The spin of five strongly repelling electrons on a six-dot piece of the triangular lattice

The dots, with one orbital each, lie on a triangular grid:

 1   2   3   4
   5       6

The seven nearest-neighbour bonds are 1–2–3–4, 1–5, 2–5, 3–6 and 4–6. The Hamiltonian is H = −t Σ hᵢⱼ + U Σ nᵢ↑nᵢ↓, where hᵢⱼ = Σσ (c†ᵢσ cⱼσ + h.c.) hops along a bond. Here t = 1, so energies are in units of t.

This finite Hubbard model holds five electrons, and E(S) is its lowest energy with total spin S. Which spin does the ground state have at large U, and from which U on can that be proved?

Each U that suffices for the proof is rounded up, as are bounds marked ≤. Ratios come from the printed numbers.

The one-electron levels are −2.41421, −1.73205, 0.41421, 1 (twice) and 1.73205. The fully polarized state fills the lowest five, for an energy of −1.7321 at any U. There is one hole, and the product of the matrix elements −t is negative around the loop through dots 1, 2 and 5, so Nagaoka's sign condition fails. Let T be the hopping, P project on states with no doubly occupied dot, and Q = 1 − P. At U = ∞ only PTP is left.

S | multiplets in P | in Q | lowest of T | lowest of PTP
1/2 | 30 | 180 | −7.8783 | −2.4142
3/2 | 24 | 60 | −5.1463 | −2.2361
5/2 | 6 | 0 | −1.7321 | −1.7321

The doublet wins at U = ∞, and since that state feels no repulsion, its energy E* ≈ −2.4142 is an upper bound at every U. For another spin, let γ be the height of PTP above E*, and κ the depth of T below E*, so that Q(H − E*)Q ≥ U − κ. With B = QTP, the Schur complement shows that this spin lies above E* once U > κ + ‖B(PTP − E*)⁻¹B†‖, and more crudely once U > κ + ‖B‖²/γ. For S = 3/2 the crude value is about 2.7321 + 9.954/0.1781. Keeping all of QHQ gives the exact U at which the spin passes E*. Each value is rounded up and verified (0.01 s in all), and covers every larger U. S = 5/2 has no states in Q, and stays above E*.

S | κ | γ | ‖B‖² | U that suffices: crude | with the resolvent | with all of QHQ
3/2 | 2.7321 | 0.1781 | 9.954 | 58.7 | 50.6 | 46.2

So the ground state is a doublet for every U ≥ 46.2. The crude test asks for 1.27 times that, and the resolvent for 1.10 times. The doublet's own energy is lower at finite U, and an upper bound found at one U holds for all smaller U. Using it in place of E* extends the proof a step at a time.

from U | E(1/2) ≤ | first other spin to reach it | proved down to U
46.2 | −2.7342 | 3/2 | 15.4
15.4 | −3.3325 | 3/2 | 5.74
5.74 | −4.5367 | 3/2 | 1.08
1.08 | −6.8883 | none | 0

Together these prove S = 1/2 for all U ≥ 0. Uncertified values of E(S) − E*, for the spins that depend on U, are:

U | S = 1/2 | S = 3/2
1 | −4.541 | −2.161
2 | −3.784 | −1.738
5 | −2.343 | −1.023
10 | −1.354 | −0.542
20 | −0.719 | −0.215
50 | −0.296 | 0.013
100 | −0.149 | 0.095

Other electron numbers N < 6 go the same way.

N | E* | other S | κ | γ | ‖B‖² | U with the resolvent | with all of QHQ
2 | −4.1719 (S = 0) | 1 | −0.0256 | 0.0256 | 0.00 | 0 | 0
3 | −4.4317 (S = 1/2) | 3/2 | −0.6997 | 0.6997 | 0.00 | 0 | 0
4 | −4.1719 (S = 0) | 1 | 1.9744 | 0.8646 | 10.44 | 12.3 | 8.25
4 | the same | 2 | −1.4399 | 1.4399 | 0.00 | 0 | 0